A donor with three different masses

The masses along x, y and z are 1, 5/3 and 4. In effective atomic units H = ½p_x² + 0.3p_y² + 0.125p_z² − 1/r. Enclose E, the second level with even parity under x → −x, even parity under y → −y and odd parity under z → −z, in the 3D continuum.

Bounds are rounded outwards (lower ones down, upper ones up). Gaps and percentages come from the printed numbers.

Lowering every inverse mass to 0.25 leaves a Coulomb level with n = 3, so E ≥ −1/(2·0.25·3²) ≥ −0.2223.

To prove E ≥ ε, show that H − ε has at most one negative eigenvalue. For a share t of the kinetic energy, write H − ε = [t(p² + λ²)/2 − 1/r] + W. The bracket is diagonal in the Sturmians, which are Coulomb functions with the common exponent λ and ⟨1/r⟩ = 1. Its entries are tλn − 1, with n = radial nodes + ℓ + 1, so only the first few are negative. W is a sum of squares ‖Xψ‖². Projecting each Xψ on a few Sturmians can only lower it, and leaves a finite matrix (Bazley–Fox).

Take t = 0.25, λ = 1.15 and ε = −0.1654, so that W = 0.375p_x² + 0.175p_y² + 0.0000875. Drop the last term, which is positive. Let c₁ to c₈ be ψ's coefficients on (nℓ, abs(m)) = (2p, 0), (3p, 0), (4p, 0), (4f, 2), (4f, 0), (5p, 0), (5f, 2), (5f, 0). The bracket is nonnegative on all others, and on these it gives
  −0.425c₁² − 0.1375c₂² + 0.15c₃² + 0.15c₄² + 0.15c₅² + 0.4375c₆² + 0.4375c₇² + 0.4375c₈².
Projected on n ≤ 4, the term in p_x² adds
  0.1643(c₁ + (3/8)c₂ − (√10/10)c₃ − (√6/2)c₄ + (3√10/10)c₅ − (3√5/40)c₆ − (√3/4)c₇ + (3√5/20)c₈)²
  + 0.1617(c₂ − (√5/5)c₆ − (2√3/3)c₇ + (2√5/5)c₈)².
The term in p_y² adds
  0.07667(c₁ + (3/8)c₂ − (√10/10)c₃ + (√6/2)c₄ + (3√10/10)c₅ − (3√5/40)c₆ + (√3/4)c₇ + (3√5/20)c₈)²
  + 0.07547(c₂ − (√5/5)c₆ + (2√3/3)c₇ + (2√5/5)c₈)².
The sum has the diagonal −0.184, 0.134, 0.174, 0.511, 0.367, 0.492, 0.799, 0.654. Eliminating c₈ down to c₁ gives the pivots 0.654, 0.783, 0.472, 0.356, 0.466, 0.159, 0.016, −0.366. With only one negative pivot, E ≥ −0.1654.

Now every square is projected on n ≤ N + 1 and ℓ ≤ max ℓ + 1. The upper bound is Rayleigh–Ritz's on n ≤ N, with its own λ, and both are checked in interval arithmetic.
N | max ℓ | functions | λ | t | lower | upper | gap/binding | seconds, given λ
3 | 2 | 2 | 1.2 | 0.23 | −0.166 | −0.118 | 0.35 | 0.06
4 | 3 | 5 | 1.1 | 0.24 | −0.159 | −0.123 | 0.26 | 0.04
6 | 5 | 14 | 1.1 | 0.23 | −0.1425 | −0.1361 | 0.046 | 0.04
8 | 7 | 30 | 1.5 | 0.12 | −0.13939 | −0.13813 | 0.0091 | 0.05
11 | 10 | 70 | 1.5 | 0.12 | −0.138714 | −0.138610 | 7.5e-4 | 0.06
15 | 11 | 154 | 2 | 0.069 | −0.1386473 | −0.1386358 | 8.3e-5 | 0.1
21 | 13 | 336 | 2 | 0.069 | −0.13863947 | −0.13863837 | 7.9e-6 | 0.3
29 | 16 | 672 | 2.5 | 0.044 | −0.138638613 | −0.138638522 | 6.6e-7 | 1
The binding energy obeys 0.138638522 ≤ −E ≤ 0.138638613, and relative gaps use its lower end. The earlier lower bounds fall short of the best upper one by 60% (heaviest mass) and 19% (the worked projection).

At N = 15 and ε = −0.1386473, W = 0.4655p_x² + 0.2655p_y² + 0.0905p_z² + 0.0006473. Without the term in p_x², the bound is −0.25; without p_y², the bound is −0.216; without p_z², the bound is −0.28.

Keeping only the lowest angular momenta, at N = 15 and the same λ, with t searched afresh:
max ℓ | its weight in ψ at N = 29 (uncertified) | lower | upper
1 | 0.9213 | −0.181 | −0.118
3 | 0.0704 | −0.1443 | −0.1353
5 | 0.0074 | −0.13917 | −0.13819
7 | 7.7e-4 | −0.138696 | −0.138586
9 | 7.5e-5 | −0.138652 | −0.1386311

The best Ritz function's moments (uncertified) are ⟨1/r⟩ ≈ 0.277, ⟨x²⟩ ≈ 7.74, ⟨y²⟩ ≈ 6.04, ⟨z²⟩ ≈ 14.7, ⟨p_x²⟩ ≈ 0.0646, ⟨p_y²⟩ ≈ 0.0939 and ⟨p_z²⟩ ≈ 0.625.

Other levels, bounded the same way:
sector | level | lower | upper | level − E ≥ | ≤
even in x, even in y, even in z | 1 | −0.89944 | −0.89934 | −0.76081 | −0.76070
even in x, odd in y, even in z | 1 | −0.21647 | −0.21646 | −0.07784 | −0.07782
even in x, odd in y, odd in z | 1 | −0.11870 | −0.11868 | 0.01993 | 0.01996
even in x, even in y, odd in z | 1 | −0.29923 | −0.29921 | −0.16060 | −0.16057

Varying the mass along z:
mass along z | binding at least | at most
1.2 | 0.06862 | 0.06863
2.8 | 0.11307 | 0.11308
4 | 0.13863 | 0.13864
5.6 | 0.16711 | 0.16712